Consistent marginals for the spin-1 XYZ chain with single-ion anisotropy

Each site n ∈ ℤ has a spin Sₙ of length 1 (ħ = 1), and

H = Σₙ [SˣₙSˣₙ₊₁ + 0.75 SʸₙSʸₙ₊₁ + 2 SᶻₙSᶻₙ₊₁ − (Sᶻₙ)²].

Bound the ground-state energy per site, e, by requiring a cluster's density matrix to look translation invariant.

Gaps and percentages come from the printed, rounded numbers.

On S₁S₂S₃, sharing each term equally among its copies gives

K = (1/2) (Sˣ₁Sˣ₂ + Sˣ₂Sˣ₃) + (3/8) (Sʸ₁Sʸ₂ + Sʸ₂Sʸ₃) + Sᶻ₁Sᶻ₂ + Sᶻ₂Sᶻ₃ − (1/3) [(Sᶻ₁)² + (Sᶻ₂)² + (Sᶻ₃)²],

whose translates add up to H. The sectors of K begin at −3.15173 for even parity of the number of steps down from all spins up and −2.257 for odd. So e ≥ −3.1518 (bounds are verified and rounded outwards). Averaged over translations, the true state has the same reduced density matrix (marginal) on S₁S₂ and S₂S₃, and minimizing ⟨K⟩ under that condition raises the bound to −3.1232. To see what matters, each row below requires one more operator to have the same mean on all its copies in the cluster. Each was picked for its gain and simplicity, from up to 13 tried at that step.

operator | copies' means in the previous optimal density matrix | e ≥ | part of the full gain so far
(Sᶻₙ)² | 0.968, 0.944, 0.968 | −3.1248 | 94%
(Sˣₙ)² | 0.560, 0.534, 0.560 | −3.1232 | 100%

The multipliers of these conditions add terms that cancel between translates. Rounded, they give the certificate

K′ = 0.5 Sˣ₁Sˣ₂ + 0.5 Sˣ₂Sˣ₃ + 0.375 Sʸ₁Sʸ₂ + 0.375 Sʸ₂Sʸ₃ + Sᶻ₁Sᶻ₂ + Sᶻ₂Sᶻ₃ + 0.5 (Sᶻ₁)² − 2 (Sᶻ₂)² + 0.5 (Sᶻ₃)².

The multiplier of (Sˣₙ)² rounds to zero. The sectors of K′ begin at −3.1251 for even parity and −2.870 for odd. So e ≥ −3.1251. The last row's −3.1232 uses the multipliers before rounding, in a separate certificate.

On S₁…S₄, equal shares give −3.1366, and equal marginals on S₁S₂S₃ and S₂S₃S₄ give −3.1073.

operator | copies' means in the previous optimal density matrix | e ≥ | part of the full gain so far
(Sᶻₙ)²(Sᶻₙ₊₁)² | 0.954, 0.926, 0.954 | −3.1085 | 96%
SᶻₙSᶻₙ₊₁ | −0.951, −0.946, −0.951 | −3.1074 | 99.7%

Rounded, the multipliers of these conditions give

K″ = 0.35 Sˣ₁Sˣ₂ + 0.3 Sˣ₂Sˣ₃ + 0.35 Sˣ₃Sˣ₄ + 0.25 Sʸ₁Sʸ₂ + 0.25 Sʸ₂Sʸ₃ + 0.25 Sʸ₃Sʸ₄ + 0.35 Sᶻ₁Sᶻ₂ + 1.3 Sᶻ₂Sᶻ₃ + 0.35 Sᶻ₃Sᶻ₄ − 0.25 (Sᶻ₁)² − 0.25 (Sᶻ₂)² − 0.25 (Sᶻ₃)² − 0.25 (Sᶻ₄)² + 0.45 (Sᶻ₁)²(Sᶻ₂)² − 0.9 (Sᶻ₂)²(Sᶻ₃)² + 0.45 (Sᶻ₃)²(Sᶻ₄)².

The sectors of K″ begin at −3.10755 for even parity and −2.989 for odd. So e ≥ −3.1076. The last row's −3.1074 uses the multipliers before rounding, and the full −3.1073 uses all the conditions, in separate certificates.

Matrix-product states of bond dimension χ give e ≤ −3.0964 (χ = 2), −3.0975 (χ = 4) and −3.0976 (χ = 8 to 32). The best product state found has −3.0000, so the correlation energy is about 0.0976. The table's three lower bounds impose no condition, equal means for the terms of H, and equal marginals. The gap from the third to −3.0976 is given relative to the correlation energy.

cluster | states | no condition | terms of H | marginals | gap | time
S₁S₂ | 9 | −3.446 | −3.446 | −3.446 | 357% | 0.02 s
S₁S₂S₃ | 27 | −3.1518 | −3.1248 | −3.1232 | 26% | 0.03 s
S₁…S₄ | 81 | −3.1366 | −3.1073 | −3.1073 | 9.9% | 0.07 s
S₁…S₅ | 243 | −3.123 | −3.0995 | −3.0993 | 1.7% | 2 s

Hence −3.0993 ≤ e ≤ −3.0976. The lower bound comes from the marginals on S₁…S₅, by a separate certificate that is not printed. On S₁…S₅, operators outside H close 11% of the gap left at −3.0995.

uncertified mean | optimum on 3 spins | on 5 | trial state
SˣₙSˣₙ₊₁ | −0.178 | −0.121 | −0.115
SʸₙSʸₙ₊₁ | −0.130 | −0.115 | −0.112
SᶻₙSᶻₙ₊₁ | −0.943 | −0.959 | −0.962
(Sᶻₙ)² | 0.963 | 0.973 | 0.975
(Sˣₙ)² | 0.546 | 0.519 | 0.516

The optimum has entropy under 0.01 bits on S₁S₂S₃ but 1.19 on S₁S₂, a drop that no translation-invariant state can have. On S₁…S₅ the drop is 1.2 bits.

With coefficient g on O = (Sᶻₙ)², equal marginals within S₁…S₄ and freshly optimized trial states with χ ≤ 16 give:

g | e ≥ | e ≤ | product state | gap | ⟨O⟩ at the optimum | in the trial state
−0.25 | −2.389 | −2.370 | −2.250 | 16% | 0.945 | 0.962
−0.5 | −2.627 | −2.611 | −2.500 | 14% | 0.955 | 0.967
−1 | −3.1073 | −3.0976 | −3.0000 | 9.9% | 0.968 | 0.975
−1.5 | −3.5934 | −3.5865 | −3.5000 | 8.0% | 0.976 | 0.980
−2 | −4.0828 | −4.0777 | −4.0000 | 6.6% | 0.981 | 0.984